Forces and potentials from energy bounds for ¹A₁g, ³Eu and ¹Eu in H₅³⁺ (centred square, R = 2 bohr)

Two electrons move in the continuum around fixed nuclei: H(2), H(3), H(4) and H(5) go round a square, at a distance R from H(1) at its centre, where R = 2. In atomic units Ĥ = h₁ + h₂ + 1/r₁₂, with h = −∇²/2 − 1/r_H(1) − 1/r_H(2) − 1/r_H(3) − 1/r_H(4) − 1/r_H(5). Energies omit the nuclear repulsion, 4·1/2 + 4·1/2.828 + 2·1/4 ≈ 3.914. The point group is D4h, with H(1) at (0, 0, 0) and H(2) at (2.00, 0, 0) and the others placed by symmetry. In each of the sectors ¹A₁g (totally symmetric), ³Eu (transforming like x) and ¹Eu, the levels are E₀ ≤ E₁ ≤ …, with each multiplet counted once. What does an enclosure of E₀ prove about the exact state?

Bounds are rounded outwards (lower ones and ρ down, upper ones up), and the factor 2λ + 2c − s is rounded up. Relative widths come from the printed numbers.

Certified lower bounds on the levels of h include −2.4916 (1a₁g), −1.9150 (1eu), −1.5925 (1b₁g), −1.5198 (2a₁g) and −0.9693 (2eu). Their sums bound the levels of Ĥ, as the repulsion is positive. Bazley's projection, 1/r₁₂ ≥ (Q r₁₂ Q)⁻¹ with Q spanned by the pairs of 36 orbitals, restores part of it:

sector | some low configurations without repulsion | Bazley's E₀ ≥ | Bazley's E₁ ≥
¹A₁g | (1a₁g)² −4.9832, 1a₁g 2a₁g −4.0114, (1eu)² −3.8300 | −4.3924 | −3.5300
³Eu | 1a₁g 1eu −4.4066, 1eu 1b₁g −3.5075, 1a₁g 2eu −3.4609 | −4.0130 | −3.2032
¹Eu | 1a₁g 1eu −4.4066, 1eu 1b₁g −3.5075, 1a₁g 2eu −3.4609 | −3.8793 | −3.1847

A normalized ψ of K correlated Gaussians has λ = ⟨Ĥ⟩ and r = (Ĥ − λ)ψ. Even with half its kinetic energy, h is certified to stay above −3.2. So with T the electrons' kinetic energy and any s > 0, Ĥ + c ≥ (T + s)/2 for c = 6.4 + s/2. Given ρ ≤ E₁ and μ ≥ ⟨r|(Ĥ + c)⁻¹|r⟩, the weighted Temple inequality bounds λ − E₀ by ε = μ(ρ + c)/(ρ − λ). Where Bazley's bound on E₀ is closer, ε is the distance to that. The part χ of ψ orthogonal to the exact state lies above ρ and has ⟨χ|Ĥ − E₀|χ⟩ ≤ ε, so ‖χ‖² ≤ b = ε/(ρ − λ) and ⟨χ|T|χ⟩ ≤ τ = 2ε + (2λ + 2c − s)b. By hydrogen's inequality ⟨χ|1/r|χ⟩ ≤ ‖χ‖‖∇χ‖, its 1/r₁₂ is at most √(bτ), and its Σ1/r over both electrons twice that. For an operator A ≥ 0, √⟨A⟩ obeys the triangle inequality, so the exact mean lies between the two values (√⟨ψ|A|ψ⟩ ± √⟨χ|A|χ⟩)², once the larger is divided by 1 − b. Each step is rounded outwards, with μ covering the rounding of λ, and each ± has one more unit in its last digit for the rounding of the root before it. Each Σ1/r is averaged over equivalent centres.

¹A₁g has ρ = −3.53, s = 1 and c = 6.9. Some smaller bases give:

K | λ | μ | ε | b | τ | √(T in ψ) ± √τ | exact T
16 | −4.3708 | 0.00260 | 0.0105 | 0.0125 | 0.0718 | 1.055 ± 0.269 | [0.6, 1.8]
32 | −4.37166 | 0.000414 | 0.00166 | 0.00198 | 0.0114 | 1.056 ± 0.108 | [0.89, 1.36]
64 | −4.371801 | 3.90×10⁻⁵ | 0.000157 | 0.000187 | 0.00108 | 1.0560 ± 0.0330 | [1.04, 1.19]

At K = 128 (110 s), λ = −4.3718132 and μ = 4.02×10⁻⁶. Rounding up, ε = 0.0000161, b = 0.0000161/0.8418132 = 1.92×10⁻⁵, τ = 2·0.0000161 + 4.06·1.92×10⁻⁵ = 0.000111 and √(bτ) = 4.62×10⁻⁵.

A | mean in ψ | its root ± √(bound in χ) | exact mean | relative width
T | 1.11511 | 1.0560 ± 0.0107 | [1.092, 1.138] | 4.1%
1/r₁₂ | 0.532599 | 0.72979 ± 0.00681 | [0.522, 0.543] | 3.9%
Σ1/r_H(1) | 1.844826 | 1.35824 ± 0.00963 | [1.818, 1.872] | 2.9%
Σ1/r_H(2) | 1.043674 | 1.02160 ± 0.00963 | [1.024, 1.064] | 3.8%

³Eu has ρ = −3.204, s = 1 and c = 6.9. Some smaller bases give:

K | λ | μ | ε | b | τ | √(T in ψ) ± √τ | exact T
16 | −4.0056 | 0.00512 | 0.0074 | 0.00924 | 0.0591 | 1.176 ± 0.245 | [0.8, 2.1]
32 | −4.00742 | 0.00101 | 0.00465 | 0.00579 | 0.0371 | 1.177 ± 0.194 | [0.96, 1.90]
64 | −4.007774 | 0.000120 | 0.000552 | 0.000687 | 0.00440 | 1.1768 ± 0.0665 | [1.23, 1.55]

At K = 128 (51 s), λ = −4.0078146 and μ = 1.64×10⁻⁵. Rounding up, ε = 0.0000755, b = 0.0000755/0.8038146 = 9.40×10⁻⁵, τ = 2·0.0000755 + 4.79·9.40×10⁻⁵ = 0.000602 and √(bτ) = 0.000238.

A | mean in ψ | its root ± √(bound in χ) | exact mean | relative width
T | 1.38482 | 1.1768 ± 0.0247 | [1.32, 1.45] | 9.4%
1/r₁₂ | 0.37863 | 0.6153 ± 0.0156 | [0.359, 0.399] | 11%
Σ1/r_H(1) | 1.51514 | 1.2309 ± 0.0220 | [1.46, 1.57] | 7.3%
Σ1/r_H(2) | 1.06403 | 1.0315 ± 0.0220 | [1.019, 1.110] | 8.6%

¹Eu has ρ = −3.185, s = 1 and c = 6.9. Some smaller bases give:

K | λ | μ | ε | b | τ | √(T in ψ) ± √τ | exact T
16 | −3.8588 | 0.00689 | 0.0205 | 0.0305 | 0.197 | 1.184 ± 0.445 | [0.5, 2.8]
32 | −3.86127 | 0.00138 | 0.00759 | 0.0113 | 0.0726 | 1.185 ± 0.271 | [0.8, 2.2]
64 | −3.86175 | 0.000200 | 0.00110 | 0.00163 | 0.0105 | 1.185 ± 0.104 | [1.16, 1.67]

At K = 128 (54 s), λ = −3.861826 and μ = 2.59×10⁻⁵. Rounding up, ε = 0.000143, b = 0.000143/0.676826 = 0.000212, τ = 2·0.000143 + 5.08·0.000212 = 0.00137 and √(bτ) = 0.000539.

A | mean in ψ | its root ± √(bound in χ) | exact mean | relative width
T | 1.40410 | 1.1849 ± 0.0372 | [1.31, 1.50] | 14%
1/r₁₂ | 0.48437 | 0.6960 ± 0.0234 | [0.452, 0.518] | 14%
Σ1/r_H(1) | 1.57163 | 1.2536 ± 0.0330 | [1.48, 1.66] | 11%
Σ1/r_H(2) | 1.04467 | 1.0221 ± 0.0330 | [0.97, 1.12] | 14%

The total energy E is E₀ ∈ [λ − ε, λ] plus the centres' own [3.9142, 3.9143]. The virial theorem gives the force on a uniform stretch, −R dE/dR = E + ⟨T⟩:

state | E | E + ⟨T⟩ | dE/dR | the frame tends to
¹A₁g | [−0.4577, −0.4575] | [0.6343, 0.6805] | [−0.341, −0.317] | expand
³Eu | [−0.0937, −0.0935] | [1.2263, 1.3565] | [−0.679, −0.613] | expand
¹Eu | [0.0522, 0.0525] | [1.3622, 1.5525] | [−0.777, −0.681] | expand

The exact means are ordered (with overlapping ones in braces) as follows.
T: ¹A₁g < {¹Eu, ³Eu}
1/r₁₂: ³Eu < ¹Eu < ¹A₁g
Σ1/r_H(1): {³Eu, ¹Eu} < ¹A₁g
Σ1/r_H(2): {¹Eu, ³Eu, ¹A₁g}